Heat-bath dynamics of sequences of 3 letters with forbidden neighbours

Each site of an infinite chain holds one of a, b, c. There may be no string bc, cb or cc. All allowed configurations have equal weight. At rate 1 each site is redrawn given all the others. Bound the generator's gap Δ in equilibrium.

All bounds are rounded outwards (lower ones down, upper ones up). The percentage width comes from the printed bounds, as does the percentage after “at least”, which is rounded down.

Minus the generator is H = Σhᵢ, with projectors hᵢ = 1 − (conditional average over site i). In each context, with a dot for that site, the odds of a:b:c are
1:1:1 in a·a
1:1:0 in a·b b·a b·b
Elsewhere its value is forced.
The moves connect all fillings of 2 or more sites, so only constants are invariant.

Path coupling gives Δ ≥ κ if a one-site difference between two copies always heals faster, by κ, than it spreads. The same update rule extends to forbidden configurations, so the copies may pass through those. The difference heals at rate 1, and spreads at the total variation by which it shifts a neighbour's law. When the site beyond is a, b, c, that is:
difference | either side | worst total
a/b | 1/3, 0, 0 | 2/3
a/c | 2/3, 1/2, 0 | 4/3
b/c | 1/2, 1/2, 0 | 1
So κ = 1 − 4/3 = −1/3, which fails.

H² is H plus anticommutators, and only nearby ones can be negative. They obey {hᵢ,hⱼ} ≥ −c(hᵢ + hⱼ), with c the largest canonical correlation below 1 between the two sites, given the rest. The leading cases, one for each nonzero value:
context | joint weights | c²
a··a | [[1,1,1], [1,1,0], [1,0,0]] | (9x − 1)(4x − 1) = 0, x = 1/4
a··b | [[1,1,0], [1,1,0], [1,0,0]] | 1/6
So c ≤ 1/2: H² ≥ (1 − 2c)H just fails.

The transfer matrix on a, b, c is [[1,1,1], [1,1,0], [1,0,0]]. From x³ − 2x² − x + 1 = 0 its top eigenvalue is 2.247, with eigenvector (1, 0.8019, 0.4450). Unrounded, these give P(aa) = 0.242, P(ab) = 0.194, P(ac) = 0.108, P(ba) = 0.194, P(bb) = 0.155, P(ca) = 0.108, which add up to 1 before rounding.

Upper bounds. A test function Σₓe^(ikx)uₓ gives Δ ≤ f/S, its Dirichlet form over its variance, per site. Below, [w] is 1 where the string w occurs and 0 elsewhere. For u = [a] − [c] at k = π, f sums probability × rate × |change|² over one direction of each move that contributes: (c→a) 0.1076 × 1/3 × 4; (c→b) 0.1076 × 1/3 × 1; a(b→a)a 0.1076 × 1/3 × 1; a(b→a)b 0.08627 × 1/2 × 1; b(b→a) 0.1554 × 1/2 × 1. S is the Fourier sum of the covariances at all distances, and both come from unrounded values. The best few distinct bounds from each length of string, with k the best multiple of π/2 or π/3 for each u:
u | mean | covariance at distance 0, 1, … | k | S | f | Δ ≤
[a] | 0.543 | 0.248, −0.0533, 0.0277 | π | 0.436 | 0.193 | 0.443
[c] | 0.108 | 0.0960, −0.0116, 0.00973 | π | 0.146 | 0.0717 | 0.492
[a] − [c] | 0.436 | 0.461, −0.163, 0.0586 | π | 0.969 | 0.336 | 0.347
[b] − [c] | 0.242 | 0.398, 0.0970, 0.0245 | 0 | 0.657 | 0.336 | 0.512
[ac] | 0.108 | 0.0960, −0.0116, 0.00973 | π | 0.146 | 0.0717 | 0.492
[bb] | 0.155 | 0.131, 0.0450, 0.00662 | 0 | 0.24205 | 0.22463 | 0.929
[aac] | 0.0479 | 0.0456, −0.00229, −0.00229 | 2π/3 | 0.0541 | 0.0578 | 1.07
[aca] | 0.108 | 0.0960, −0.0116, 0.00973 | π | 0.146 | 0.0717 | 0.492
Optimizing u on 2, 3, 4, 5, 6 sites (3, 8, 17, 39, 87 parameters, 0.08 s) gives Δ ≤ 0.343, 0.32768, 0.32757, 0.327550, 0.327548 at k = π.

Lower bounds. Let εₘ be the least nonzero level of m consecutive terms with the worst fixed boundary. Terms more than 1 apart commute, so their products are ≥ 0, and ‖h‖ ≤ 1. Squaring the block and adding its translates, as Knabe did, then gives Δ ≥ (mεₘ − 1)/(m − 1). Gosset and Mozgunov's weights j(m + 1 − j) on the terms give (ε₇ − 1/12) at m = 7. A semidefinite program also finds a γ for which H² − γH splits into positive m-term pieces and positive distant products, so Δ ≥ γ.
m | largest matrix | εₘ ≥ | that boundary | Knabe | Gosset–Mozgunov | unknowns in the program | γ | seconds
2 | 6 | 1/2 | a…a | none | none | 6 | 0.0740 | 0.04
3 | 14 | 0.4268 | a…a | 0.1402 | 0.176 | 49 | 0.306 | 0.07
4 | 31 | 0.3970 | a…a | 0.196 | 0.234 | 290 | 0.3263 | 0.1
5 | 70 | 0.3771 | a…a | 0.221 | 0.256 | 1562 | 0.32736 | 1
6 | 157 | 0.3660 | a…a | 0.2392 | 0.268 | 8106 | 0.327462 | 62
7 | 353 | 0.3577 | a…a | 0.250 | 0.274 | – | not run | 0.2

So 0.327462 ≤ Δ ≤ 0.327548, a width of 0.026% of the upper bound. The level ε₇ exceeds Δ by at least 9.2%.